Heat-bath dynamics of an Ising chain with a three-spin coupling

Each site of an infinite chain has a spin + or −. A configuration's weight has a factor 3 for each triple of consecutive spins whose product is + and 2 for each + spin. At rate 1 each site is redrawn given all the others. Bound the generator's gap Δ in equilibrium.

All bounds are rounded outwards (lower ones down, upper ones up), and net rates are rounded down. The percentage width comes from the printed bounds, as does the percentage after “at least”, which is rounded down.

Minus the generator is H = Σhᵢ, with projectors hᵢ = 1 − (conditional average over site i). In each context, with a dot for that site, the odds of +:− are
54:1 in ++·++ −−·−−
6:1 in ++·+− ++·−− +−·−− −+·++ −−·++ −−·−+
2:3 in ++·−+ +−·++ +−·−+ −+·+− −+·−− −−·+−
2:27 in +−·+− −+·−+

Path coupling gives Δ ≥ κ if a one-site difference between two copies always heals faster, by κ, than it spreads. It spreads to a neighbour at the difference of that neighbour's two flip rates. The worst contexts, one for each net rate:
context | healing rate | spreading rates at offsets −2,−1,1,2 | net
++−+·−+−+ | 1 | 48/385, 160/203, 160/203, 16/35 | −1.16
+−++·++−+ | 1 | 48/145, 160/203, 160/203, 48/145 | −1.24
+++−·+−+− | 1 | 16/35, 32/55, 160/203, 16/35 | −1.29
++−−·−−+− | 1 | 16/35, 160/203, 160/203, 48/145 | −277/203
++−−·−−++ | 1 | 16/35, 160/203, 160/203, 16/35 | −1.50
So it fails.

H² is H plus anticommutators, and only nearby ones can be negative. They obey {hᵢ,hⱼ} ≥ −c(hᵢ + hⱼ), with c the largest canonical correlation below 1 between the two sites, given the rest. The leading cases at each distance, one for each nonzero value:
context | joint weights | c²
++··++ | [[108,2], [2,3]] | 320²/(110·5·110·5) = 1024/3025
++··+− | [[108,18], [2,27]] | 2880²/(126·29·110·45) = 1024/2233
+−··−+ | [[4,54], [54,9]] | 2880²/(58·63·58·63) = 25600/41209
++·+·++ | [[324,6], [6,1]] | 288²/(330·7·330·7) = 2304/148225
++·+·+− | [[108,18], [2,3]] | 288²/(126·5·110·21) = 768/13475
++·+·−+ | [[108,162], [2,27]] | 2592²/(270·29·110·189) = 2304/55825
++·−·++ | [[4,6], [6,1]] | 32²/(10·7·10·7) = 256/1225
++·−·+− | [[4,54], [6,9]] | 288²/(58·15·10·63) = 768/5075
+−·+·−+ | [[4,6], [6,81]] | 288²/(10·87·10·87) = 2304/21025
So c ≤ 160/203 and 16/35 at distances 1 and 2: H² ≥ (1 − 2Σc)H has coefficient −1.49 and fails.

The transfer matrix on ++, +−, −+, −− is [[6,1,0,0], [0,0,2,3], [2,3,0,0], [0,0,6,1]]. From (x − 4)(x³ − 3x² − 12x − 64) = 0 its top eigenvalue is 6.421, with left vector (1, 0.2541, 0.2105, 0.1406) and right (1, 0.4211, 0.5082, 0.5625). Unrounded, these give P(+++) = 0.722620, P(++−) = 0.050715, P(+−+) = 0.031106, P(+−−) = 0.051642, P(−++) = 0.050715, P(−+−) = 0.032034, P(−−+) = 0.051642, P(−−−) = 0.009526.

Upper bounds. A test function Σₓe^(ikx)uₓ gives Δ ≤ f/S, its Dirichlet form over its variance, per site. Below, [w] is 1 where the string w occurs and 0 elsewhere. For u = [++] at k = 0, f sums probability × rate × |change|² over one direction of each move that contributes: ++(−→+)++ 0.0117 × 54/55 × 4; ++(−→+)+− 0.00738 × 6/7 × 4; ++(−→+)−+ 0.0267 × 2/5 × 1; ++(−→+)−− 0.00493 × 6/7 × 1; −+(−→+)++ 0.00738 × 6/7 × 4; −+(−→+)+− 0.00466 × 2/5 × 4; −+(−→+)−+ 0.0169 × 2/29 × 1; −+(−→+)−− 0.00311 × 2/5 × 1; +−(−→+)++ 0.0267 × 2/5 × 1; +−(−→+)+− 0.0169 × 2/29 × 1; −−(−→+)++ 0.00493 × 6/7 × 1; −−(−→+)+− 0.00311 × 2/5 × 1. S is the Fourier sum of the covariances at all distances, and both come from unrounded values. The best few distinct bounds from each length of string, with k the best multiple of π/2 or π/3 for each u:
u | mean | covariance at distance 0, 1, … | k | S | f | Δ ≤
spin | 0.712 | 0.493, 0.162, 0.0834 | 0 | 1.40 | 0.263 | 0.188
[++] | 0.773 | 0.175, 0.125, 0.0772 | 0 | 0.824 | 0.139 | 0.169
[+−] | 0.0827 | 0.0759, −0.00685, 0.00519 | 0 | 0.107 | 0.0311 | 0.291
[+++] | 0.723 | 0.200, 0.153, 0.109 | 0 | 1.073 | 0.1855 | 0.173
[+−−] | 0.0516 | 0.0490, −0.00267, −0.00267 | 0 | 0.0587 | 0.0266 | 0.454
[++++] | 0.675 | 0.219, 0.175, 0.134, 0.0950 | 0 | 1.33 | 0.249 | 0.188
Optimizing u on 3, 4, 5, 7, 9 sites (4, 8, 16, 64, 256 parameters, 0.7 s) gives Δ ≤ 0.160, 0.159, 0.1576, 0.1572, 0.1571 at k = 0.

Lower bounds. Let εₘ be the least nonzero level of m consecutive terms with the worst fixed boundary. Terms more than 2 apart commute, so their products are ≥ 0, and ‖h‖ ≤ 1. Squaring the block and adding its translates, as Knabe did, then gives Δ ≥ (mεₘ − 2²)/(m − 2), which no length below makes positive. A semidefinite program also finds a γ for which H² − γH splits into positive m-term pieces and positive distant products, so Δ ≥ γ.
m | largest matrix | εₘ ≥ | that boundary | unknowns in the program | γ | seconds
3 | 8 | 0.2136 | −+…−− | 96 | 0.0700 | 0.08
4 | 16 | 0.2091 | +−…+− | 448 | 0.123 | 0.1
5 | 32 | 0.1618 | −+…+− | 1920 | 0.141 | 2
6 | 64 | 0.1699 | −+…−− | 7936 | 0.1477 | 85
7 | 128 | 0.1773 | +−…+− | – | not run | 0.2
8 | 256 | 0.1648 | −+…+− | – | not run | 0.6

So 0.1477 ≤ Δ ≤ 0.1571, a width of 6.0% of the upper bound. The level ε₈ exceeds Δ by at least 4.9%.